Free energy of the Ising antiferromagnet in a field on a two-dimensional net with coordination 3 and 4

The infinite net has sites A, B and C in each cell (x,y). The bonds are A–B, A–C, A–C(0,−1), B–C(1,−1), B–C(1,1) and their translates, where a bare letter means cell 0. Each site has a spin + or −, and δᵢⱼ is 1 for equal spins and 0 otherwise, while uᵢ is 1 for + and 0 for −. The Boltzmann weight has a factor (1/3)^δᵢⱼ for each bond and 4^uᵢ for each site. Up to a shift of the energy's zero, that is H = −ΣJσᵢσⱼ − hΣσᵢ with βJ = −0.549 and βh = 0.693. Z sums these weights on a box of N sites with free boundaries. Bound p = lim (ln Z)/N, which is −βf per site.

Bounds are rounded outwards (lower ones down, upper ones up), and the gaps between them come from the printed numbers.

Label sublattices by x mod 2, and give the states +, − independent probabilities (50/51, 1/51) on A₀ and B₁; (1/7, 6/7) on A₁ and B₀; (1/17, 16/17) on C₀; (72/73, 1/73) on C₁. By Gibbs–Bogoliubov, p is at least any state's entropy plus its mean log weight, here 0.2182 + 0.2048 ln(1/3) + 0.5486 ln 4, so p ≥ 0.7537.

Order the sites by y, then x, then letter, and write the weight as a product of one factor W per site, which depends on that site and on a few earlier ones, its shield. Summing over the last site turns its W into a number R(shield), and so on backwards, so each site multiplies Z by between min R and max R. Moving a positive factor from some sites in one W to their translates in another leaves p unchanged, and can make R more even. Each site is numbered 0, and its shield 1, 2, … is the first k of its list, but always includes those before the semicolon, with which it interacts.
A: C(0,−1); B(−1,−1), C(1,−1), B(−1,0), C(−1,0), B(0,−1), B(−2,0), B(1,−1), C(2,−1), C(3,−1)
B: A, C(1,−1); B(0,−1), B(−1,0), B(1,−1), C(2,−1), B(−1,−1), C(−1,0), C(3,−1), B(−2,0)
C: A, B(−1,−1); B(−1,0), C(−1,0), B(−2,0), B(0,−1), C(1,−1), B, C(2,−1), B(1,−1)

With nothing moved, only the sites that interact with site 0 matter.
A: W = (1/3)^δ₀₁ · 4^u₀, so R(+) = 4/3 + 1 = 7/3, R(−) = 4 + 1/3 = 13/3.
B: W = (1/3)^(δ₀₁ + δ₀₂) · 4^u₀, so R(++) = 4/9 + 1 = 13/9, R(+−) = R(−+) = 4/3 + 1/3 = 5/3, R(−−) = 4 + 1/9 = 37/9.
C: W = (1/3)^(δ₀₁ + δ₀₂) · 4^u₀, so R(++) = 4/9 + 1 = 13/9, R(+−) = R(−+) = 4/3 + 1/3 = 5/3, R(−−) = 4 + 1/9 = 37/9.
Hence 7/3 × 13/9 × 13/9 ≤ e^(3p) ≤ 13/3 × 37/9 × 37/9, and 0.527 ≤ p ≤ 1.432.

At k = 1, move factors from 1 of A to 0 of C; 1 of B to 0 of A; 2 of B to 0 of C; 1 of C to 0 of A and 2 of C to 0 of B.
A: W = (1/3)^δ₀₁ · 4^u₀ · (7/5)^u₁ · (7/11)^u₀ · (4/5)^u₀, so R(+) = 784/825 + 7/5 = 1939/825, R(−) = 112/55 + 1/3 = 391/165.
B: W = (1/3)^(δ₀₁ + δ₀₂) · 4^u₀ · (11/7)^(u₁ + u₂) · (4/5)^u₀, so R(++) = 0.878 + 2.469 = 3.347, R(+−) = R(−+) = 1.676 + 0.524 = 2.200, R(−−) = 3.200 + 0.111 = 3.311.
C: W = (1/3)^(δ₀₁ + δ₀₂) · 4^u₀ · (5/7)^u₀ · (7/11)^u₀ · (5/4)^(u₁ + u₂), so R(++) = 0.3157 + 1.5625 ≈ 1.878, R(+−) = R(−+) = 0.7576 + 0.4167 ≈ 1.174, R(−−) = 1.818 + 0.111 = 1.929.
Hence, rounding outwards, 1939/825 × 2.200 × 1.174 ≤ e^(3p) ≤ 391/165 × 3.348 × 1.930, and 0.601 ≤ p ≤ 0.910.

At k = 2, move factors from 1,2 of C to 0,2 of A; 2 of A to 0 of B; 1 of A to 0 of C; 1 of B to 0 of A; 2 of B to 0 of C; 1 of C to 0 of A and 2 of C to 0 of B.
A: W = (1/3)^δ₀₁ · 4^u₀ · (8/5)^(−u₀ + δ₀₂) · (8/9)^u₂ · (11/8)^u₁ · (4/5)^u₀, so R(++) = 176/135 + 11/9 = 341/135, R(+−) = 11/12 + 11/5 = 187/60, R(−+) = 128/45 + 8/27 = 424/135, R(−−) = 2 + 8/15 = 38/15.
B: W = (1/3)^(δ₀₁ + δ₀₂) · 4^u₀ · (9/8)^u₀ · (8/5)^(u₁ + u₂) · (4/5)^u₀, so R(++) = 128/125 + 64/25 = 448/125, R(+−) = R(−+) = 48/25 + 8/15 = 184/75, R(−−) = 18/5 + 1/9 = 167/45.
C: W = (1/3)^(δ₀₁ + δ₀₂) · 4^u₀ · (5/8)^(u₀ + δ₁₂) · (8/11)^u₀ · (5/4)^(u₁ + u₂), so R(++) = 0.197 + 0.977 = 1.174, R(+−) = R(−+) = 0.7576 + 0.4167 ≈ 1.174, R(−−) = 1.1364 + 0.0694 ≈ 1.206.
Hence, rounding outwards, 341/135 × 184/75 × 1.173 ≤ e^(3p) ≤ 424/135 × 167/45 × 1.206, and 0.661 ≤ p ≤ 0.882.

Next, arbitrary moved factors are optimized for each side separately, the lower one by a local search. The upper bound is then the Markov entropy decomposition, which replaces the entropy per site by that of a site given its shield. Gaps are relative to Δ = p − 0.4708, the gain over uniformly random states, which is 0.312 at the midpoint of the best bounds.
k | shield states | p ≥ | p ≤ | gap/Δ | time
1 | 10 | 0.695 | 0.896 | 64% | 0.09 s
2 | 12 | 0.704 | 0.856 | 49% | 0.09 s
3 | 24 | 0.734 | 0.826 | 29% | 0.09 s
4 | 48 | 0.747 | 0.809 | 20% | 0.1 s
6 | 192 | 0.760 | 0.798 | 12% | 0.2 s
8 | 768 | 0.773 | 0.791 | 5.8% | 0.9 s
10 | 3,072 | 0.776 | 0.789 | 4.2% | 31 s

The table's lower bounds first beat the product state's at k = 6. The Bethe approximation, 0.7784, is not excluded by the bounds. At k = 6, the upper bound is 1.432 with nothing moved, 0.896 with one-site factors, 0.804 with pairs and 0.798 with triples, as with all factors.

The local distribution that attains the k = 10 upper bound has, uncertified, ⟨δᵢⱼ⟩ = 0.218 and ⟨uᵢ⟩ = 0.572, against 0.123 and 0.549 in the product state. With the weight 4^(uᵢ) changed to w^(uᵢ), the bounds on p are these.
w | product state ≥ | k = 6 ≥ | k = 6 ≤
5/3 | 0.289 | 0.264 | 0.323
5/2 | 0.501 | 0.487 | 0.538
3 | 0.597 | 0.591 | 0.637
4 | 0.753 | 0.760 | 0.798
5 | 0.877 | 0.895 | 0.927
6 | 0.980 | 1.008 | 1.035
10 | 1.281 | 1.337 | 1.351